Which types of cubic operator raise the lower bound

Example 1: vinyl acetate, in STO-3G

Vinyl acetate (C₄H₆O₂, SMILES C=COC(C)=O, with its heavy atoms numbered from the left). Its nuclei are fixed at these points, in Å:
C1 0.308 −2.591 0
C2 −0.272 −1.405 0
O3 0.474 −0.25 0
C4 −0.169 0.936 0
C5 0.824 2.065 0
O6 −1.364 1.051 0
H7 1.378 −2.692 0
H8 −0.282 −3.487 0
H9 −1.343 −1.25 0
H10 1.458 1.989 0.88
H11 1.458 1.989 −0.88
H12 0.298 3.014 0
We keep 34 electrons in 30 localized RHF/STO-3G orbitals, and freeze 12 core electrons. Filled in Hartree–Fock: 1 = σ(C1–C2), 2 = πz(C1–C2), 3 = σ(C1–H7), 4 = σ(C1–H8), 5 = σ(C2–O3), 6 = σ(C2–H9), 7 = sp(O3), 8 = pz(O3), 9 = σ(O3–C4), 10 = σ(C4–C5), 11 = σ(C4–O6), 12 = πz(C4–O6), 13 = σ(C5–H10), 14 = σ(C5–H11), 15 = σ(C5–H12), 16 = sp(O6), 17 = p(O6). Empty: 18 = σ*(C1–C2), 19 = πz*(C1–C2), 20 = σ*(C1–H7), 21 = σ*(C1–H8), 22 = σ*(C2–O3), 23 = σ*(C2–H9), 24 = σ*(O3–C4), 25 = σ*(C4–C5), 26 = σ*(C4–O6), 27 = πz*(C4–O6), 28 = σ*(C5–H10), 29 = σ*(C5–H11), 30 = σ*(C5–H12).

H is the Hamiltonian in these orbitals, defined by its integrals rounded to doubles, and E₀ is its lowest singlet energy, in this finite basis and not the continuum. Energies are in millihartree, measured from the Hartree–Fock energy, rounded to −300.74824 hartree. Hartree–Fock means the solution that our iterations reach, which need not be the lowest. Bounds are proved, rounding errors included, and other numbers are only computed. The bounds are rounded outwards, and the windows between them come from the printed numbers, as do percentages. A solve can stop short of its optimum, usually by under 0.1 millihartree, so two solves of the same program can differ slightly.

A lower bound L comes from a semidefinite program that writes H − L as a sum of squares, plus terms that vanish at this electron number and spin. The P, Q and G conditions supply the squares O†O in which O is a sum of terms a_p a_q (P), of terms a†_p a†_q (Q), or of terms a†_p a_q and a constant (G). The T2′ condition supplies (C + u)†(C + u) + (C + v)(C + v)†, whose three-body parts cancel. Here C is a sum of cubic terms a†_p a_q a_r, and u and v are sums of single annihilators. We use the doublet part of T2′, in which C has spin ½ and is a sum of terms E_pq a_r, where E_pq = a†_p↑ a_q↑ + a†_p↓ a_q↓. The dual program minimizes the energy over one- and two-electron density matrices that give the vanishing terms a zero mean and no allowed square a negative one. No real state need have these relaxed density matrices. A square's mean is a quadratic form in its coefficients, so each condition says that this form's matrix has no negative eigenvalue. To write it, we normal-order the terms with respect to Hartree–Fock, and count distinct products of spin-orbital operators as orthonormal.

An upper bound comes from a trial state, for which we try two or more choices of orbitals and starting point, suggested by a rough solve with T2′, and keep the most promising. Apart from the bound, we compute the state's second-order perturbation correction, from a random sample of its terms if there are too many to sum.

A selected-CI trial state of about 1 million determinants in localized orbitals gives E₀ ≤ −392.7, and second-order perturbation theory would lower its energy by 3.3. P, Q and G give E₀ ≥ −534.9, so the window between the bounds is 142.2 wide.

The whole T2′ matrix has rows for 30³ = 27000 index triples pqr. It gives E₀ ≥ −401.7, a window of 9.0. We now build it up by type, with u and v ranging over all orbitals. We sort the orbitals into classes: c = 2, 12, 19, 27 (most correlated, with an occupation in the trial state more than 0.06 from Hartree–Fock's); f = 1, 3–11, 13–17 (other filled); e = 18, 20–26, 28–30 (other empty). A pattern such as e†ce stands for the terms a†_p a_q a_r with p in e, one of q and r in c and the other in e. Each round tries adding each of several patterns, and keeps the one that gains most per new triple. We stop after 11 rounds, or sooner if we have 94% of the whole matrix's gain or fewer than three candidates.

Before trying a change, we find the lowest and the fifth-lowest eigenvalue of the enlarged T2′ matrix at the present relaxed density matrices, in thousandths. A negative eigenvalue is a violation, and any above −0.05 is shown as 0.

We consider the patterns with a class for every index. A round's candidates are those that hold under 45% of all triples and would add something, counting as one any that would add the same triples. If that makes 20 or more, we cut them down to those that would add at least 10% to our triples, or at least 2% of all triples. If there are more than twelve candidates, we make a quick estimate of the lowest eigenvalue with each, and try the seven with the lowest ratio of that to (new triples)^0.6, and four others at random.

Round 1. We try 11 of the 18 candidates.
pattern | new triples | lowest eigenvalue | fifth
c†cc | 64 | 0 | 0
c†ce | 352 | −0.4 | 0
c†ff | 900 | 0 | 0
c†fe | 1320 | −5.3 | −4.6
f†ce | 1320 | −4.1 | 0
f†fe | 4950 | −11.9 | −8.4
f†ee | 1815 | −15.9 | −8.5
e†ce | 968 | −3.5 | −2.7
e†ff | 2475 | −15.1 | −8.2
e†fe | 3630 | −11.0 | −7.6
e†ee | 1331 | −5.8 | −3.7
Gains (here and below, from the unrounded bounds), largest first: f†fe 24.4, e†fe 17.6, f†ee 15.8, e†ff 13.6, c†fe 1.7, e†ee 0.32, e†ce 0.17, f†ce 0.04, c†cc 0.00, c†ce 0.00, c†ff 0.00.
We add f†ee, which makes 1815 triples and gives E₀ ≥ −519.1, a window of 126.4.

Round 2, with f†ee. We try 11 of the 17 candidates.
pattern | new triples | lowest eigenvalue | fifth
c†cc | 64 | −1.7 | 0
c†cf | 480 | −6.4 | −3.0
c†ce | 352 | −11.6 | −6.8
c†ff | 900 | −1.3 | −0.3
c†fe | 1320 | −7.2 | −5.4
f†cc | 240 | −5.0 | −1.6
f†ce | 1320 | −13.0 | −5.8
f†fe | 4950 | −11.1 | −8.2
e†cc | 176 | −1.1 | −0.6
e†ce | 968 | −4.3 | −2.1
e†fe | 3630 | −14.8 | −9.8
Gains, largest first: e†fe 27.7, f†fe 20.8, c†ce 16.8, f†ce 8.4, c†cf 4.7, c†fe 3.9, f†cc 2.4, e†cc 0.62, e†ce 0.56, c†ff 0.45, c†cc 0.09.
We add c†ce, which makes 2167 triples and gives E₀ ≥ −502.3, a window of 109.6.

Round 3, with f†ee and c†ce. We try 11 of the 16 candidates.
pattern | new triples | lowest eigenvalue | fifth
c†cc | 64 | −2.4 | 0
c†cf | 480 | −7.4 | −4.5
c†fe | 1320 | −7.4 | −4.8
f†cc | 240 | −8.6 | −1.9
f†ce | 1320 | −13.9 | −6.1
f†ff | 3375 | −13.1 | −9.0
e†cf | 1320 | −1.6 | −0.4
e†ce | 968 | −3.9 | −2.1
e†ff | 2475 | −7.1 | −3.9
e†fe | 3630 | −14.3 | −10.1
e†ee | 1331 | −5.3 | −4.5
Gains, largest first: e†fe 22.5, f†ff 12.0, f†ce 11.1, c†cf 5.9, f†cc 5.8, e†ff 4.5, e†ee 2.8, c†fe 2.5, e†cf 0.94, e†ce 0.53, c†cc 0.09.
We add f†cc, which makes 2407 triples and gives E₀ ≥ −496.6, a window of 103.9.

Round 4, with f†ee, c†ce and f†cc. We try 11 of the 15 candidates.
pattern | new triples | lowest eigenvalue | fifth
c†cc | 64 | −5.1 | −0.4
c†cf | 480 | −6.8 | −4.1
c†ff | 900 | −2.9 | −1.3
c†fe | 1320 | −7.7 | −4.7
f†cf | 1800 | −6.7 | −4.2
f†ce | 1320 | −18.1 | −6.2
f†ff | 3375 | −12.5 | −8.6
e†cc | 176 | −5.5 | −2.9
e†ce | 968 | −4.0 | −2.2
e†fe | 3630 | −14.1 | −9.8
e†ee | 1331 | −5.3 | −4.6
Gains, largest first: e†fe 23.8, f†ce 13.2, f†ff 9.3, c†cf 5.3, e†ee 3.1, f†cf 2.7, c†fe 2.5, e†cc 1.1, c†ff 0.62, e†ce 0.45, c†cc 0.08.
We add c†cf, which makes 2887 triples and gives E₀ ≥ −491.2, a window of 98.5.

Round 5, with f†ee, c†ce, f†cc and c†cf. We try 11 of the 14 candidates.
pattern | new triples | lowest eigenvalue | fifth
c†cc | 64 | −7.1 | −1.9
c†ff | 900 | −4.8 | −1.9
c†ee | 484 | −3.2 | −1.1
f†cf | 1800 | −6.6 | −4.7
f†ce | 1320 | −20.5 | −5.5
f†fe | 4950 | −12.7 | −9.3
e†cc | 176 | −6.7 | −2.6
e†cf | 1320 | −6.8 | −1.3
e†ff | 2475 | −10.2 | −5.1
e†fe | 3630 | −13.6 | −9.2
e†ee | 1331 | −7.8 | −5.9
Gains, largest first: f†fe 28.2, e†fe 24.8, e†ff 14.3, f†ce 14.1, e†ee 7.4, f†cf 3.3, c†ff 1.7, e†cc 1.5, e†cf 1.4, c†ee 1.2, c†cc 0.27.
We add f†ce, which makes 4207 triples and gives E₀ ≥ −477.2, a window of 84.5.

Round 6, with f†ee, c†ce, f†cc, c†cf and f†ce. We try 11 of the 13 candidates.
pattern | new triples | lowest eigenvalue | fifth
c†cc | 64 | −15.0 | −5.5
c†fe | 1320 | −5.0 | −3.8
c†ee | 484 | −6.0 | −1.3
f†cf | 1800 | −8.9 | −4.6
f†ff | 3375 | −11.6 | −7.7
f†fe | 4950 | −12.5 | −9.8
e†cc | 176 | −6.2 | −2.8
e†ce | 968 | −7.1 | −3.9
e†ff | 2475 | −10.7 | −5.1
e†fe | 3630 | −13.0 | −8.7
e†ee | 1331 | −7.7 | −6.0
Gains, largest first: f†fe 27.2, e†fe 20.1, e†ff 15.1, f†ff 8.5, e†ee 8.3, c†cc 4.2, f†cf 3.5, c†fe 2.4, c†ee 2.4, e†ce 2.3, e†cc 1.4.
We add c†cc, which makes 4271 triples and gives E₀ ≥ −473.0, a window of 80.3.

Round 7, with f†ee, c†ce, f†cc, c†cf, f†ce and c†cc.
pattern | new triples | lowest eigenvalue | fifth
c†ff | 900 | −2.0 | −0.6
c†fe | 1320 | −5.7 | −3.8
c†ee | 484 | −8.6 | −2.0
f†cf | 1800 | −10.2 | −4.9
f†ff | 3375 | −11.5 | −7.6
f†fe | 4950 | −12.1 | −9.8
e†cc | 176 | −7.8 | −2.5
e†cf | 1320 | −4.1 | −1.4
e†ce | 968 | −6.8 | −4.4
e†ff | 2475 | −10.5 | −5.7
e†fe | 3630 | −13.0 | −8.8
e†ee | 1331 | −7.5 | −5.6
Gains, largest first: f†fe 26.9, e†fe 19.2, e†ff 15.2, f†ff 8.5, e†ee 7.9, c†ee 5.0, f†cf 4.6, c†fe 3.7, e†ce 3.2, e†cc 1.4, e†cf 1.3, c†ff 1.1.
We add c†ee, which makes 4755 triples and gives E₀ ≥ −467.9, a window of 75.2.

Round 8, with f†ee, c†ce, f†cc, c†cf, f†ce, c†cc and c†ee.
pattern | new triples | lowest eigenvalue | fifth
c†ff | 900 | −1.9 | −0.4
c†fe | 1320 | −6.1 | −4.0
f†cf | 1800 | −9.5 | −4.5
f†ff | 3375 | −11.1 | −7.1
f†fe | 4950 | −11.7 | −9.6
e†cc | 176 | −3.0 | −1.3
e†cf | 1320 | −3.2 | −0.3
e†ce | 968 | −7.0 | −4.4
e†ff | 2475 | −10.2 | −5.9
e†fe | 3630 | −12.6 | −8.4
e†ee | 1331 | −7.1 | −5.5
Gains, largest first: f†fe 26.1, e†fe 17.5, e†ff 15.3, f†ff 7.9, e†ee 6.7, f†cf 4.4, c†fe 3.5, e†ce 2.7, e†cc 0.95, e†cf 0.92, c†ff 0.82.
We add e†ff, which makes 7230 triples and gives E₀ ≥ −452.6, a window of 59.9.

Round 9, with f†ee, c†ce, f†cc, c†cf, f†ce, c†cc, c†ee and e†ff.
pattern | new triples | lowest eigenvalue | fifth
c†ff | 900 | −5.8 | −1.1
c†fe | 1320 | −5.6 | −3.1
f†cf | 1800 | −8.9 | −4.6
f†ff | 3375 | −11.7 | −7.5
f†fe | 4950 | −14.4 | −11.0
e†cc | 176 | −5.0 | −1.2
e†cf | 1320 | −2.9 | −0.6
e†ce | 968 | −4.4 | −2.3
e†fe | 3630 | −14.2 | −9.0
e†ee | 1331 | −12.0 | −8.4
Gains, largest first: f†fe 24.1, e†fe 18.0, f†ff 13.1, e†ee 10.3, f†cf 5.5, c†ff 5.2, c†fe 3.2, e†cc 2.2, e†cf 1.7, e†ce 1.4.
We add e†cc, which makes 7406 triples and gives E₀ ≥ −450.5, a window of 57.8.

Round 10, with f†ee, c†ce, f†cc, c†cf, f†ce, c†cc, c†ee, e†ff and e†cc.
pattern | new triples | lowest eigenvalue | fifth
c†ff | 900 | −5.8 | −1.2
c†fe | 1320 | −5.1 | −2.6
f†cf | 1800 | −8.6 | −4.5
f†ff | 3375 | −11.7 | −7.5
f†fe | 4950 | −14.5 | −11.0
e†cf | 1320 | −2.6 | −0.8
e†ce | 968 | −4.3 | −2.2
e†fe | 3630 | −14.0 | −9.1
e†ee | 1331 | −11.9 | −8.4
Gains, largest first: f†fe 23.8, e†fe 18.0, f†ff 13.1, e†ee 9.7, f†cf 5.8, c†ff 5.3, c†fe 3.0, e†cf 1.7, e†ce 1.3.
We add e†ee, which makes 8737 triples and gives E₀ ≥ −440.7, a window of 48.0.

Round 11, with f†ee, c†ce, f†cc, c†cf, f†ce, c†cc, c†ee, e†ff, e†cc and e†ee.
pattern | new triples | lowest eigenvalue | fifth
c†ff | 900 | −5.5 | −1.0
c†fe | 1320 | −3.0 | −2.1
f†cf | 1800 | −6.9 | −3.2
f†ff | 3375 | −5.1 | −3.4
f†fe | 4950 | −8.6 | −5.4
e†cf | 1320 | −2.2 | −0.5
e†ce | 968 | −3.0 | −0.6
e†fe | 3630 | −6.0 | −3.1
Gains, largest first: f†fe 23.0, e†fe 10.7, f†ff 9.5, c†ff 5.5, f†cf 5.5, c†fe 2.8, e†cf 1.4, e†ce 1.0.
We add c†ff, which makes 9637 triples and gives E₀ ≥ −435.3, a window of 42.6.

So 36% of the triples gain 99.6 of the possible 133.2, or 75%.

Example 2: cyclopropanol with its O–H5 bond stretched to 2.30 Å, in the valence orbitals of 6-31G

The definitions and methods carry over from above, with every symbol now referring to this example.

Cyclopropanol (C₃H₆O, SMILES OC1CC1, with its heavy atoms numbered from the left), with its O–H5 bond stretched from 0.96 to 2.30 Å. Its nuclei are fixed at these points, in Å:
O −0.197 −0.153 −1.444
C2 0.468 −0.063 −0.224
C3 −0.13 0.737 0.897
C4 −0.14 −0.764 0.948
H5 −0.062 1.863 −2.542
H6 1.553 −0.069 −0.318
H7 0.533 1.275 1.557
H8 −1.069 1.234 0.709
H9 0.513 −1.268 1.642
H10 −1.082 −1.262 0.78
We keep 24 electrons in 22 localized RHF/6-31G valence orbitals, freeze 8 core electrons and leave out everything beyond the span of the intrinsic atomic orbitals (built on a minimal ANO-RCC basis). Filled in Hartree–Fock: 1 = sp(O), 2 = p(O), 3 = σ(O–C2), 4 = σ(O–H5), 5 = σ(C2–C3), 6 = σ(C2–C4), 7 = σ(C2–H6), 8 = σ(C3–C4), 9 = σ(C3–H7), 10 = σ(C3–H8), 11 = σ(C4–H9), 12 = σ(C4–H10). Empty: 13 = σ*(O–C2), 14 = σ*(O–H5), 15 = σ*(C2–C3), 16 = σ*(C2–C4), 17 = σ*(C2–H6), 18 = σ*(C3–C4), 19 = σ*(C3–H7), 20 = σ*(C3–H8), 21 = σ*(C4–H9), 22 = σ*(C4–H10).

Energies are in millihartree, measured from the Hartree–Fock energy, rounded to −191.57718 hartree.

A selected-CI trial state of about 500,000 determinants in localized orbitals gives E₀ ≤ −350.7, and second-order perturbation theory would lower its energy by 2.2. P, Q and G give E₀ ≥ −459.5, so the window between the bounds is 108.8 wide.

The whole T2′ matrix has rows for 22³ = 10648 index triples pqr. It gives E₀ ≥ −356.8, a window of 6.1. We now build it up by type, with u and v ranging over all orbitals. We sort the orbitals into classes: c = 4, 14 (most correlated, with an occupation in the trial state more than 0.3 from Hartree–Fock's); f = 1–3, 5–12 (other filled); e = 13, 15–22 (other empty). A pattern such as e†ce stands for the terms a†_p a_q a_r with p in e, one of q and r in c and the other in e, and ∗ is any orbital.

We consider the patterns with at most one ∗.

Round 1. We try 11 of the 33 candidates.
pattern | new triples | lowest eigenvalue | fifth
c†cf | 88 | 0 | 0
c†fe | 396 | −7.4 | −5.2
f†cc | 44 | −1.5 | 0
f†ff | 1331 | −5.8 | −4.7
f†fe | 2178 | −12.7 | −9.5
f†ee | 891 | −24.3 | −12.8
f†e∗ | 3465 | −29.8 | −18.4
e†ff | 1089 | −22.3 | −14.3
e†f∗ | 3267 | −26.1 | −16.9
∗†ff | 2662 | −27.9 | −19.5
∗†ee | 1782 | −25.6 | −14.2
Gains (here and below, from the unrounded bounds), largest first: e†f∗ 47.5, f†e∗ 47.4, ∗†ff 42.6, e†ff 28.3, ∗†ee 26.9, f†ee 23.1, f†fe 21.2, f†ff 1.0, c†fe 0.48, c†cf 0.01, f†cc 0.01.
We add e†ff, which makes 1089 triples and gives E₀ ≥ −431.2, a window of 80.5.

Round 2, with e†ff. We try 11 of the 26 candidates.
pattern | new triples | lowest eigenvalue | fifth
c†c∗ | 168 | −9.8 | −3.4
c†ff | 242 | −9.5 | −4.1
c†f∗ | 726 | −17.1 | −7.8
c†e∗ | 630 | −8.4 | −5.4
e†cf | 396 | −11.2 | −4.2
e†c∗ | 756 | −13.7 | −6.1
e†ee | 729 | −14.2 | −9.2
e†e∗ | 2835 | −19.0 | −14.0
∗†cf | 968 | −20.6 | −8.8
∗†ce | 792 | −9.2 | −4.7
∗†ee | 1782 | −14.6 | −10.0
Gains, largest first: e†e∗ 25.0, ∗†ee 18.7, c†f∗ 14.4, ∗†cf 11.9, e†ee 8.8, c†ff 7.5, c†c∗ 6.1, e†c∗ 5.0, e†cf 4.2, c†e∗ 3.8, ∗†ce 3.2.
We add c†c∗, which makes 1257 triples and gives E₀ ≥ −425.1, a window of 74.4.

Round 3, with e†ff and c†c∗. We try 11 of the 25 candidates.
pattern | new triples | lowest eigenvalue | fifth
c†ff | 242 | −9.9 | −4.2
f†cf | 484 | −14.0 | −4.2
f†c∗ | 924 | −18.2 | −8.3
f†fe | 2178 | −17.4 | −10.9
e†cf | 396 | −15.9 | −5.2
e†c∗ | 756 | −19.3 | −7.8
e†ee | 729 | −14.4 | −9.1
∗†cf | 880 | −19.9 | −8.6
∗†ce | 720 | −8.6 | −4.4
∗†fe | 4356 | −21.5 | −15.9
∗†ee | 1782 | −14.8 | −10.2
Gains, largest first: ∗†fe 40.5, f†fe 27.8, ∗†ee 20.7, e†ee 9.6, ∗†cf 8.9, c†ff 8.1, e†c∗ 6.7, e†cf 5.7, f†c∗ 4.9, f†cf 2.9, ∗†ce 1.9.
We add c†ff, which makes 1499 triples and gives E₀ ≥ −417.0, a window of 66.3.

Round 4, with e†ff, c†c∗ and c†ff. We try 11 of the 22 candidates.
pattern | new triples | lowest eigenvalue | fifth
c†fe | 396 | −9.2 | −4.7
c†e∗ | 558 | −9.8 | −4.9
f†cf | 484 | −16.3 | −4.3
f†c∗ | 924 | −21.3 | −8.8
e†cf | 396 | −20.3 | −5.7
e†c∗ | 756 | −23.3 | −8.0
e†f∗ | 2178 | −25.0 | −12.2
e†ee | 729 | −14.2 | −8.7
e†e∗ | 2835 | −20.1 | −14.8
∗†cf | 880 | −24.5 | −10.0
∗†fe | 4356 | −21.1 | −15.7
Gains, largest first: ∗†fe 36.1, e†e∗ 25.7, e†f∗ 23.3, ∗†cf 10.4, e†ee 9.8, e†c∗ 8.7, e†cf 6.9, f†c∗ 4.7, f†cf 3.2, c†e∗ 2.3, c†fe 2.1.
We add e†cf, which makes 1895 triples and gives E₀ ≥ −410.1, a window of 59.4.

Round 5, with e†ff, c†c∗, c†ff and e†cf. We try 11 of the 18 candidates.
pattern | new triples | lowest eigenvalue | fifth
c†fe | 396 | −6.9 | −4.0
f†cf | 484 | −17.1 | −5.6
f†ce | 396 | −6.9 | −0.8
f†c∗ | 924 | −22.1 | −9.0
f†e∗ | 3465 | −18.4 | −15.2
e†ce | 324 | −7.0 | −3.3
e†c∗ | 360 | −7.6 | −4.0
e†fe | 1782 | −12.2 | −9.6
e†ee | 729 | −14.0 | −8.5
∗†fe | 4356 | −21.3 | −15.9
∗†ee | 1782 | −14.4 | −9.8
Gains, largest first: f†e∗ 35.4, ∗†fe 33.8, ∗†ee 20.2, e†fe 16.4, e†ee 8.5, f†c∗ 4.6, f†cf 3.5, c†fe 2.2, e†c∗ 1.8, f†ce 1.5, e†ce 1.2.
We add e†ee, which makes 2624 triples and gives E₀ ≥ −401.7, a window of 51.0.

Round 6, with e†ff, c†c∗, c†ff, e†cf and e†ee. We try 11 of the 17 candidates.
pattern | new triples | lowest eigenvalue | fifth
c†fe | 396 | −5.3 | −3.0
c†e∗ | 558 | −5.5 | −3.3
f†cf | 484 | −13.2 | −3.5
f†c∗ | 924 | −16.0 | −5.4
f†f∗ | 3993 | −17.0 | −10.2
f†ee | 891 | −10.0 | −4.7
e†ce | 324 | −2.1 | −1.0
e†fe | 1782 | −7.7 | −5.6
e†e∗ | 2106 | −8.3 | −6.2
∗†fe | 4356 | −12.9 | −10.3
∗†ee | 1053 | −10.2 | −4.7
Gains, largest first: ∗†fe 27.2, f†f∗ 23.3, e†e∗ 15.7, e†fe 14.5, ∗†ee 11.7, f†ee 11.3, f†c∗ 4.2, f†cf 2.9, c†e∗ 1.7, c†fe 1.6, e†ce 0.47.
We add f†ee, which makes 3515 triples and gives E₀ ≥ −390.4, a window of 39.7.

Round 7, with e†ff, c†c∗, c†ff, e†cf, e†ee and f†ee. We try 11 of the 19 candidates.
pattern | new triples | lowest eigenvalue | fifth
c†fe | 396 | −5.1 | −3.1
f†cc | 44 | −1.7 | −0.5
f†cf | 484 | −9.0 | −3.0
f†c∗ | 924 | −11.4 | −5.5
f†ff | 1331 | −6.7 | −4.7
f†e∗ | 2574 | −11.9 | −8.1
e†cc | 36 | −2.2 | −0.5
e†fe | 1782 | −7.2 | −4.9
e†e∗ | 2106 | −8.7 | −5.6
∗†cc | 80 | −3.0 | −1.0
∗†ce | 720 | −6.3 | −2.7
Gains, largest first: f†e∗ 22.2, e†e∗ 13.6, e†fe 12.5, f†ff 9.7, f†c∗ 6.9, ∗†ce 4.5, f†cf 3.0, c†fe 2.3, ∗†cc 1.1, f†cc 0.47, e†cc 0.47.
We add ∗†cc, which makes 3595 triples and gives E₀ ≥ −389.3, a window of 38.6.

Round 8, with e†ff, c†c∗, c†ff, e†cf, e†ee, f†ee and ∗†cc. We try 11 of the 15 candidates.
pattern | new triples | lowest eigenvalue | fifth
c†fe | 396 | −5.2 | −3.1
c†e∗ | 558 | −5.3 | −3.2
f†cf | 484 | −9.9 | −3.5
f†ce | 396 | −4.4 | −1.4
f†c∗ | 880 | −11.1 | −5.2
f†fe | 2178 | −10.6 | −7.1
f†e∗ | 2574 | −11.7 | −8.0
e†ce | 324 | −3.6 | −2.2
e†fe | 1782 | −7.0 | −4.8
∗†ce | 720 | −7.0 | −2.9
∗†fe | 4356 | −14.1 | −9.7
Gains, largest first: ∗†fe 24.5, f†e∗ 22.3, f†fe 18.8, e†fe 12.6, f†c∗ 6.4, ∗†ce 4.9, f†ce 3.8, c†e∗ 2.8, f†cf 2.8, c†fe 2.3, e†ce 1.4.
We add f†ce, which makes 3991 triples and gives E₀ ≥ −385.5, a window of 34.8.

Round 9, with e†ff, c†c∗, c†ff, e†cf, e†ee, f†ee, ∗†cc and f†ce.
pattern | new triples | lowest eigenvalue | fifth
c†fe | 396 | −4.2 | −2.2
c†ee | 162 | −0.6 | −0.1
c†e∗ | 558 | −4.3 | −2.4
f†cf | 484 | −9.3 | −3.0
f†ff | 1331 | −7.0 | −4.9
f†fe | 2178 | −10.8 | −7.5
f†f∗ | 3993 | −15.1 | −10.6
e†ce | 324 | −2.4 | −1.5
e†fe | 1782 | −6.9 | −4.7
e†e∗ | 2106 | −7.8 | −5.1
∗†fe | 4356 | −14.4 | −9.6
Gains, largest first: ∗†fe 23.3, f†f∗ 22.3, f†fe 18.5, e†e∗ 12.9, e†fe 11.9, f†ff 9.5, c†e∗ 2.8, f†cf 2.6, c†fe 2.1, e†ce 1.2, c†ee 0.52.
We add f†fe, which makes 6169 triples and gives E₀ ≥ −367.0, a window of 16.3.

Round 10, with e†ff, c†c∗, c†ff, e†cf, e†ee, f†ee, ∗†cc, f†ce and f†fe.
pattern | new triples | lowest eigenvalue | fifth
c†fe | 396 | −4.3 | −2.0
c†ee | 162 | −0.6 | −0.1
c†e∗ | 558 | −4.5 | −2.1
f†cf | 484 | −4.9 | −1.9
f†ff | 1331 | −2.1 | −1.2
f†f∗ | 1815 | −5.7 | −2.6
e†ce | 324 | −2.6 | −1.1
e†fe | 1782 | −2.5 | −1.2
e†e∗ | 2106 | −3.5 | −2.4
∗†fe | 2178 | −4.8 | −2.5
Gains, largest first: ∗†fe 4.8, e†e∗ 4.2, f†f∗ 3.8, e†fe 3.2, c†e∗ 2.9, f†cf 2.1, f†ff 2.1, c†fe 2.0, e†ce 1.3, c†ee 0.76.
We add c†e∗, which makes 6727 triples and gives E₀ ≥ −364.1, a window of 13.4.

Round 11, with e†ff, c†c∗, c†ff, e†cf, e†ee, f†ee, ∗†cc, f†ce, f†fe and c†e∗.
pattern | new triples | lowest eigenvalue | fifth
f†cf | 484 | −3.2 | −1.2
f†ff | 1331 | −1.9 | −1.0
f†f∗ | 1815 | −4.1 | −2.1
e†ce | 324 | −1.3 | −0.5
e†fe | 1782 | −1.7 | −1.0
e†e∗ | 2106 | −2.5 | −1.3
Gains, largest first: e†e∗ 3.4, f†f∗ 3.2, e†fe 2.7, f†ff 2.0, f†cf 1.5, e†ce 0.62.
We add f†cf, which makes 7211 triples and gives E₀ ≥ −362.6, a window of 11.9.

So 68% of the triples gain 96.9 of the possible 102.7, or 94%.